Weighted clusters for a compass–Heisenberg-type model on the checkerboard lattice, K = (1, 1), J = 0.1

Spins 1/2 with Pauli matrices σ = (X, Y, Z) sit on the infinite checkerboard lattice (a square lattice with both diagonals in every other square). Its 2D cell has four sites (A1 to A4), and A2(−1,0) is A2 shifted by (−1,0) cells. Each cell's twelve bonds form two symmetry classes:
class 1, K₁ = 1: x-bonds A1–A2(−1,0), A1–A3(0,−1), A2–A4(0,−1), A3–A4(−1,0); y-bonds A1–A2, A1–A3, A2–A4, A3–A4 (making a connected net)
class 2, K₂ = 1: x-bonds A1–A4(−1,−1), A2–A3(1,−1); y-bonds A1–A4, A2–A3 (making chains)
H = Σ K σᵞᵢσᵞⱼ + J Σ σᵢ·σⱼ counts each bond once, with J = 0.1. Here γ is the bond's own axis. Bound the ground-state energy per site, e.

Bounds are rounded outwards (lower ones down, upper ones up), and a tiny safety margin can shift even round values. Gaps and percentages come from the printed numbers.

Let k₁, k₂ be the means of ⟨σᵞσᵞ⟩ over each class and c₁, c₂ those of ⟨σ·σ⟩ over each class. Then e = 2k₁ + k₂ + 0.2 c₁ + 0.1 c₂. A symmetry that permutes the bonds' axes permutes X, Y and Z with them, by a rotation that includes time reversal if the permutation is odd. One bond is diagonal in Bell states, with levels −1.3, −0.9, 1.1, 1.1. Term by term, e ≥ −3 × 1.3 = −3.9000.

Any state bounds e from above. These repeat a unit along the given cell vectors, perhaps with commuting or disjoint gates on top, so that interval arithmetic can evaluate them on the infinite lattice.
optimized unit | repeated by | e ≤
four unentangled spins | (1,0) (0,1) | −0.6 + 10⁻⁶
four spins with 12 commuting gates exp(−iθSᶻSᶻ), one a bond, in local axes | (1,0) (0,1) | −0.8356
one 16-site cluster | (2,0) (0,2) | −0.8765
one 16-site cluster joined by three 4-site gates | (2,0) (0,2) | −0.8843

For Anderson's cluster bound, spread one cell's total couplings, 8 for k₁, 4 for k₂, 0.8 for c₁ and 0.4 for c₂, over the matching terms in a cluster, to make an operator W. Averaged over its symmetry copies, ⟨W⟩ = 4e in the ground state, so e ≥ λ/4 for its lowest eigenvalue λ. The weights can be tuned, and other terms added with weights that cancel over equivalent places, since neither changes that average. These are six of 50 clusters tried with tuned weights, each the best trade-off of bound and simplicity in its size range, except III, picked as a weaker contrast:
I, a tetrahedron: A1, A2(−1,0), A3(0,−1), A4(−1,−1)
II, A1 with its six neighbours: A1, A4, A4(−1,−1), A2, A3, A2(−1,0), A3(0,−1)
III, a tetrahedron with four of its twelve neighbours: A1, A2(−1,0), A3(0,−1), A4(−1,−1), A4, A2(0,−1), A3(−1,0), A1(−1,−1)
IV, A1 with its six neighbours and two further sites: A1, A4, A4(−1,−1), A2, A3, A2(−1,0), A3(0,−1), A4(−1,0), A4(0,−1)
V, a class-2 bond with its eight neighbours: A1, A4(−1,−1), A2(−1,0), A3(0,−1), A4, A1(−1,−1), A2, A3, A2(−1,−1), A3(−1,−1)
VI, a class-2 bond with its eight neighbours and four further sites: A1, A4(−1,−1), A2(−1,0), A3(0,−1), A4, A1(−1,−1), A2, A3, A2(−1,−1), A3(−1,−1), A1(−1,0), A1(0,−1), A4(−1,0), A4(0,−1)

The table has certified lower bounds on e, with the number of free weights in brackets. The gap is from a row's best bound to the best trial state's energy, relative to that energy's magnitude, 0.8843.
cluster | sites | bonds by class | equal weights | tuned weights | added pair terms | added four-site terms | gap | seconds
I | 4 | 4+2 | −1.3001 | none free | none free | none free | 47% | <0.1
II | 7 | 8+4 | −1.1001 | −1.0161 (4) | −1.0083 (8) | −1.0058 (14) | 14% | 0.3
III | 8 | 4+6 | −2.0340 | −1.3001 (2) | −1.3001 (5) | none free | 47% | 0.5
IV | 9 | 12+4 | −1.4638 | −1.0161 (6) | −1.0083 (20) | not run | 14% | 0.9
V | 10 | 12+6 | −1.1281 | −1.0117 (10) | −1.0060 (27) | not run | 14% | 2
VI | 14 | 20+8 | −1.3038 | −1.0101 (16) | −1.0046 (63) | not run | 14% | 65
On VI, tuned weights close 70% of the gap from −1.3038 and added pair terms 1.3%. The 7 sites of II beat the 8 of III by 0.2943.

Number the sites of V from 1 to 10. Each row's terms share its weight evenly.
for | terms | equal weight | mean in a ground state of that W | tuned weight
k₁ | 1–3, 1–4, 2–3, 2–4 | 8/3 | 0.000 | 3.954
k₁ | 1–7, 1–8, 2–9, 2–10 | 8/3 | −0.301 | 2.87
k₁ | 5–7, 5–8, 6–9, 6–10 | 8/3 | −0.333 | 1.176
k₂ | 1–2 | 2/3 | −0.430 | 1.392
k₂ | 1–5, 2–6 | 4/3 | −0.301 | 1.414
k₂ | 3–4 | 2/3 | −1.000 | 0.587
k₂ | 7–8, 9–10 | 4/3 | −0.333 | 0.607
c₁ | 1–3, 1–4, 2–3, 2–4 | 4/15 | 0.000 | 0.413
c₁ | 1–7, 1–8, 2–9, 2–10 | 4/15 | −0.895 | 0.297
c₁ | 5–7, 5–8, 6–9, 6–10 | 4/15 | −1.000 | 0.09
c₂ | 1–2 | 1/15 | −0.975 | 0.17
c₂ | 1–5, 2–6 | 2/15 | −0.895 | 0.141
c₂ | 3–4 | 1/15 | −3.000 | 0.041
c₂ | 7–8, 9–10 | 2/15 | −1.000 | 0.048
Equal weights let k₂ be −1.000 on 3–4 but −0.301 on the equivalent 1–5. Tuning gives these two terms the weights 0.59 and 0.71, and both means become −0.245 in a mixture of the tuned W's lowest states. With these rounded weights, interval Cholesky factorization proves W ≥ −4.0480, so e ≥ −1.0120. The table's −1.0117 comes from a separate certificate, with the weights tuned to seven decimals.

That optimum still tells apart operators that the lattice makes equivalent. Added terms equalize the set below, the best of up to four tried, using three of the 17 further free weights.
added terms | mean beforehand | weight
Z₁Z₂ | −0.181 | 0.056
Z₁Z₅, Z₂Z₆ | −0.171 | 0.135
Z₃Z₄ | −0.312 | −0.11
Z₇Z₈, Z₉Z₁₀ | −0.233 | −0.081
The 14 earlier weights are now 3.94, 2.866, 1.194, 1.445, 1.485, 0.511, 0.559, 0.425, 0.295, 0.08, 0.126, 0.079, 0.107, 0.088. With this rounding, W ≥ −4.0333, so e ≥ −1.0084, a gain of 0.0036. The table's −1.0060 comes from a separate certificate, with all 27 free weights tuned to seven decimals.

The best lower bound is the table's entry for VI with added pair terms, whose certificate isn't printed. So −1.0046 ≤ e ≤ −0.8843, which is 0.2843 to 0.4046 below the unentangled state's −0.6. Diagonalizing 16 sites with periods (2,0) (0,2) gives an uncertified −0.9820.
uncertified mean | optimum of cluster VI | best trial state | difference × coefficient in e
k₁ | −0.2584 | −0.2624 | −0.0080
k₂ | −0.2706 | −0.1750 | 0.0956
c₁ | −0.7055 | −0.7938 | −0.0177
c₂ | −0.7598 | −0.2573 | 0.0503
The last column adds up to 0.1202, which differs from cluster VI's gap of 0.1203 owing to rounding.

Retuning cluster V, without added terms, at other values of J gives these bounds, beside its uncertified means:
J | e ≥ | k₁ | k₂ | c₁ | c₂
−0.5 | −1.8537 | −0.18 | −0.19 | 0.87 | 0.85
−0.3 | −1.3606 | −0.21 | −0.26 | 0.78 | 0.73
−0.1 | −0.9562 | −0.27 | −0.25 | 0.57 | 0.58
0.3 | −1.4528 | −0.27 | −0.24 | −0.77 | −0.67
0.5 | −1.8980 | −0.27 | −0.23 | −0.78 | −0.67
0.9 | −2.7924 | −0.27 | −0.23 | −0.77 | −0.69
Used as a trial state at another J, the original ground state has energy e + (2c₁ + c₂)(J − 0.1), which can't be below that row's bound. Since e ≤ −0.8843, J = 0.9 gives 2c₁ + c₂ ≥ (−2.7924 + 0.8843)/0.8 ≥ −2.386 and J = −0.1 gives 2c₁ + c₂ ≤ (−0.9562 + 0.8843)/(−0.2) ≤ 0.360.